Cluster expansion of a lattice gas on the close-packed bilayer: how to share the energy among clusters

The infinite close-packed bilayer consists of the integer points (x, y, z) with z = 0 or 1 and x − y ≡ z mod 3, with metric R² = x² + xy + y² + 2z². Each site has an occupation n = 0 or 1, and H = Σ V nᵢnⱼ + Σ W nᵢnⱼnₖ + Σ Y nᵢnⱼnₖnₗ − Σ μ nᵢ, counting each pair once, with couplings labelled by symmetry class. W acts on every image of the equilateral triangle (0,0,0), (1,1,0), (−1,2,0) (1 per site). Y acts on every image of the regular tetrahedron (2,−1,0), (0,0,0), (1,1,0), (1,0,1) (1 per site).

class | R² | example | pairs per site
1 | 3 | (0,0,0) to (1,1,0), Δz = 0 | 3
1′ | 3 | (0,0,0) to (1,0,1), Δz = ±1 | 3/2

Bound the ground-state energy per site, E₀, for (V₁, V₁′, W, Y, μ) = (8, 9, −4, 3, 30), (5, −4, −2, −2, 6) and (5, −4, 1, 1, 17).

With spatial averages θ = ⟨n⟩, P = ⟨nᵢnⱼ⟩, T = ⟨nᵢnⱼnₖ⟩ and U = ⟨nᵢnⱼnₖnₗ⟩, the energy per site is E = 3V₁P₁ + (3/2)V₁′P₁′ + WT + YU − μθ. If a cluster's energy ε averages to E over its symmetry images, then E₀ ≥ min ε. Equal shares divide each coefficient by the number of such terms in the cluster. Optimized shares, from a linear program, move weight between terms that are congruent under the lattice's symmetries. Consistent marginals also allow differences of congruent products that are not in H, which average to zero too. Every bound is checked exactly on all states. The clusters need not be nested, and a site's letter also stands for its value.

sites | cluster | terms in θ, P₁, P₁′, T, U | states up to symmetry
7 | a (1,−2,0), b (2,−1,0), c (0,0,0), d (3,0,0), e (1,1,0), f (−1,2,0), g (1,0,1) | 7, 9, 3, 3, 1 | 40
8 | a (2,−1,0), b (0,0,0), c (3,0,0), d (1,1,0), e (0,−1,1), f (−2,0,1), g (1,0,1), k (−1,1,1) | 8, 10, 5, 2, 2 | 88
10 | a (2,−1,0), b (0,0,0), c (3,0,0), d (1,1,0), e (−1,2,0), f (2,2,0), g (0,3,0), k (1,0,1), l (2,1,1), m (0,2,1) | 10, 15, 9, 3, 4 | 208
12 | a (2,−1,0), b (0,0,0), c (−2,1,0), d (1,1,0), e (−1,2,0), f (0,3,0), g (0,−1,1), k (1,0,1), l (−1,1,1), m (2,1,1), o (0,2,1), p (−2,3,1) | 12, 18, 12, 2, 6 | 430

The 7-site cluster can be checked by hand. The table below lists its states up to symmetry, with their sums of the terms in θ, P₁, P₁′, T, U, and their energies.
For (8, 9, −4, 3, 30), equal shares for (θ, P₁, P₁′, T, U) are (−30/7, 8/3, 9/2, −4/3, 3), which gives ε₁ ≥ −120/7. Adding −(48/77)g + (1385/462)(a + d + f) − (1289/462)(b + c + e) − (179/132)(ab + ac + bd + cf + de + ef) + (179/66)(bc + be + ce), which averages to 0, gives ε₁′ ≥ −193/22.
For (5, −4, −2, −2, 6), equal shares are (−6/7, 5/3, −2, −2/3, −2), which gives ε₂ ≥ −45/7. Adding (20/7)g − (2/63)(a + d + f) − (58/63)(b + c + e) − (11/18)(ab + ac + bd + cf + de + ef) + (11/9)(bc + be + ce), which averages to 0, gives ε₂′ ≥ −8/3.
For (5, −4, 1, 1, 17), equal shares are (−17/7, 5/3, −2, 1/3, 1), which gives ε₃ ≥ −78/7. Adding (45/7)g − (5/21)(a + d + f) − (40/21)(b + c + e), which averages to 0, gives ε₃′ ≥ −9.

abcdefg | sums of its terms | 42ε₁ | 132ε₁′ | 21ε₂ | 18ε₂′ | 21ε₃ | 3ε₃′
0000000 | 0, 0, 0, 0, 0 | 0 | 0 | 0 | 0 | 0 | 0
0000001 | 1, 0, 0, 0, 0 | −180 | −648 | −18 | 36 | −51 | 12
0000010 | 1, 0, 0, 0, 0 | −180 | −170 | −18 | −16 | −51 | −8
0000011 | 2, 0, 0, 0, 0 | −360 | −818 | −36 | 20 | −102 | 4
0000100 | 1, 0, 0, 0, 0 | −180 | −934 | −18 | −32 | −51 | −13
0000101 | 2, 0, 1, 0, 0 | −171 | −988 | −78 | −32 | −144 | −7
0000110 | 2, 1, 0, 0, 0 | −248 | −931 | −1 | −29 | −67 | −16
0000111 | 3, 1, 1, 0, 0 | −239 | −985 | −61 | −29 | −160 | −10
0001010 | 2, 0, 0, 0, 0 | −360 | −340 | −36 | −32 | −102 | −16
0001011 | 3, 0, 0, 0, 0 | −540 | −988 | −54 | 4 | −153 | −4
0001110 | 3, 2, 0, 0, 0 | −316 | −928 | 16 | −26 | −83 | −19
0001111 | 4, 2, 1, 0, 0 | −307 | −982 | −44 | −26 | −176 | −13
0010100 | 2, 1, 0, 0, 0 | −248 | −1158 | −1 | −12 | −67 | −21
0010101 | 3, 1, 2, 0, 0 | −50 | −618 | −103 | −48 | −202 | −21
0010110 | 3, 3, 0, 1, 0 | −260 | −1158 | 37 | −2 | −41 | −18
0010111 | 4, 3, 2, 1, 0 | −62 | −618 | −65 | −38 | −176 | −18
0011000 | 2, 0, 0, 0, 0 | −360 | −1104 | −36 | −48 | −102 | −21
0011001 | 3, 0, 1, 0, 0 | −351 | −1158 | −96 | −48 | −195 | −15
0011010 | 3, 1, 0, 0, 0 | −428 | −1101 | −19 | −45 | −118 | −24
0011011 | 4, 1, 1, 0, 0 | −419 | −1155 | −79 | −45 | −211 | −18
0011100 | 3, 2, 0, 0, 0 | −316 | −1155 | 16 | −9 | −83 | −24
0011101 | 4, 2, 2, 0, 0 | −118 | −615 | −86 | −45 | −218 | −24
0011110 | 4, 4, 0, 1, 0 | −328 | −1155 | 54 | 1 | −57 | −21
0011111 | 5, 4, 2, 1, 0 | −130 | −615 | −48 | −35 | −192 | −21
0110100 | 3, 3, 0, 0, 0 | −204 | −672 | 51 | 60 | −48 | −24
0110101 | 4, 3, 3, 0, 1 | 309 | 858 | −135 | −48 | −204 | −27
0110110 | 4, 5, 0, 1, 0 | −216 | −672 | 89 | 70 | −22 | −21
0110111 | 5, 5, 3, 1, 1 | 297 | 858 | −97 | −38 | −178 | −24
0111010 | 4, 3, 0, 0, 0 | −384 | −1152 | 33 | −6 | −99 | −27
0111011 | 5, 3, 2, 0, 0 | −186 | −612 | −69 | −42 | −234 | −27
0111110 | 5, 7, 0, 2, 0 | −228 | −672 | 127 | 80 | 4 | −18
0111111 | 6, 7, 3, 2, 1 | 285 | 858 | −59 | −28 | −152 | −21
1001010 | 3, 0, 0, 0, 0 | −540 | −510 | −54 | −48 | −153 | −24
1001011 | 4, 0, 0, 0, 0 | −720 | −1158 | −72 | −12 | −204 | −12
1001110 | 4, 2, 0, 0, 0 | −496 | −1098 | −2 | −42 | −134 | −27
1001111 | 5, 2, 1, 0, 0 | −487 | −1152 | −62 | −42 | −227 | −21
1011110 | 5, 5, 0, 1, 0 | −396 | −1152 | 71 | 4 | −73 | −24
1011111 | 6, 5, 2, 1, 0 | −198 | −612 | −31 | −32 | −208 | −24
1111110 | 6, 9, 0, 3, 0 | −240 | −672 | 165 | 90 | 30 | −15
1111111 | 7, 9, 3, 3, 1 | 273 | 858 | −21 | −18 | −126 | −18

For (8, 9, −4, 3, 30), take particles only where x + y ≡ 0 mod 2 (4-site cell). Its moments (θ, P₁, P₁′, T, U) are (1/2, 1/6, 1/6, 0, 0), so E₀ ≤ −35/4. The table gives a lowest state of each cluster under equal shares, and its lower bounds. Gaps, in brackets, are relative to the ordering energy (a uniformly random configuration’s energy minus this one’s), −95/16 + 35/4 = 45/16. An entry “same” repeats the bound to its left.

sites | lowest state | equal | optimized | marginals
7 | 1001011 | −120/7 (298%) | −193/22 (0.81%) | same
8 | 01100110 | −123/10 (126%) | −193/22 (0.81%) | −35/4
10 | 0110001001 | −21/2 (62%) | −114/13 (0.68%) | −35/4
12 | 101001100101 | −15 (222%) | −35/4 | same

So E₀ = −35/4. On 7 sites equal shares pick 1001011, which, averaged over the cluster's symmetries, gives ⟨b⟩ = 0 but ⟨g⟩ = 1, although these are congruent. On 8 sites optimized shares still allow 00010011 (4/11), 00100011 (4/11), 01100110 (1/11) and 10111101 (2/11), which give ⟨acg⟩ = 0 but ⟨abe⟩ = 1/11.

For (5, −4, −2, −2, 6), take particles only where x ≡ 0 mod 3 (6-site cell). Its moments are (1/3, 0, 1/9, 0, 0), so E₀ ≤ −8/3. Gaps, in brackets, are relative to the ordering energy, −9/8 + 8/3 = 37/24. Consistent marginals gain nothing over optimized shares on these clusters.

sites | lowest state | equal | optimized
7 | 0110101 | −45/7 (244%) | −8/3
8 | 01100110 | −21/5 (99%) | −8/3
10 | 0110001011 | −10/3 (43%) | −8/3
12 | 001100001100 | −3 (22%) | −8/3

So E₀ = −8/3. On 7 sites equal shares pick 0110101, which gives ⟨bc⟩ = 1 but ⟨ab⟩ = 0.

For (5, −4, 1, 1, 17), take vacancies only where x + y ≡ 0 mod 3 (6-site cell). Its moments are (2/3, 1/3, 4/9, 0, 0), so E₀ ≤ −9. Gaps, in brackets, are relative to the ordering energy, −97/16 + 9 = 47/16. Consistent marginals gain nothing over optimized shares on these clusters.

sites | lowest state | equal | optimized
7 | 0111011 | −78/7 (73%) | −9
8 | 01110111 | −207/20 (46%) | −9
10 | 1110111111 | −103/10 (44%) | −9
12 | 101011100111 | −19/2 (17%) | −9

So E₀ = −9.

The linear programs for the two largest clusters took 0.09 s on 10 sites and 0.2 s on 12 sites.